Inner projections for two particles on a 3-sphere, with Lorentzian repulsion

Two spin-½ fermions on the surface of a 3-sphere in ℝ⁴ have H = −½(∇₁² + ∇₂²) + V, with V = 3/(1 + r²) along the chord r, for unit radius. E is the lowest level of symmetry ¹S, whose states are functions of r alone.

Bounds are rounded outwards (lower ones down, upper ones up). Gaps come from the printed numbers.

Write the state as f(r) times the free state with orbital momenta 0 and 0. On f, H = K + V, and means ⟨…⟩ have the weight r²(4 − r²)^(1/2) on [0, 2]. Here Krᵏ = ¼k(k + 4) rᵏ − k(k + 1) rᵏ⁻², so Kr² = −6 + 3r² and Kr³ = −12r + (21/4)r³. Its levels are 0, 3, 8, … ⟨Krᵏ⟩ = 0 and ⟨r⟩ = μ = (64/15)/π ≈ 1.358122 give ⟨r²⟩ = 2, ⟨r³⟩ = (16/7)μ, ⟨r⁴⟩ = 5, ⟨r⁵⟩ = (128/21)μ, ⟨r⁶⟩ = 14, ⟨r⁷⟩ = (4096/231)μ and ⟨r⁸⟩ = 42.

Schwarz's inequality gives V ≥ |g⟩⟨g|/⟨g²/V⟩ for any g. Choosing g = (K − ε)f makes this weaker repulsion solvable: it lifts as many of K's levels above ε as the quadratic form G = ⟨fg⟩ + ⟨g²/V⟩ has negative directions. Try f = 1, with Kf = 0 and 1/V = (1 + r²)/3:
⟨(1 + r²)f²⟩ = ⟨1 + r²⟩ = 1 + 2 = 3.
So G = ε² − ε, negative from 0 to 1.000. Hence E ≥ 1.000.

At ε = 1.085, one level must be lifted:
f = 1 + 0.32r² − 0.06r³
g = −3.005 + 0.72r + 0.6128r² − 0.2499r³
⟨fg⟩ ≈ ⟨−3.005 + 0.72r − 0.3488r² + 0.1608r³ + 0.152896r⁴ − 0.116736r⁵ + 0.014994r⁶⟩ ≈ −2.21754
⟨g²/V⟩ ≈ ⟨3.010008 − 1.4424r + 1.955166r² − 0.647623r³ − 1.04962r⁴ + 0.6926845r⁵ + 0.02603928r⁶ − 0.1020925r⁷ + 0.02081667r⁸⟩ ≈ 2.21727.
G ≈ −0.00027 < 0, so E ≥ 1.085. Bazley's projection on 1, 2, 4, 8 and 16 of K's eigenfunctions gives 1.000, 1.0788, 1.085182, 1.085269936 and 1.085269967.

Building f from the first n of 1, r², r³, …, with Rayleigh–Ritz in the same, encloses E. Gaps are relative to V's shift of this level, about 1.09.
n | lower | upper | gap | time
2 | 1.0788 | 1.0866 | 0.72% | 8 ms
3 | 1.08513 | 1.08529 | 0.015% | 40 ms
4 | 1.0852613 | 1.0852705 | 0.00084% | 10 ms
6 | 1.08526962 | 1.08526998 | 3.3×10⁻⁵% | 20 ms
8 | 1.0852699642 | 1.0852699674 | 2.9×10⁻⁷% | 30 ms
So, with Bazley's lower bound, 1.085269967 ≤ E ≤ 1.0852699674.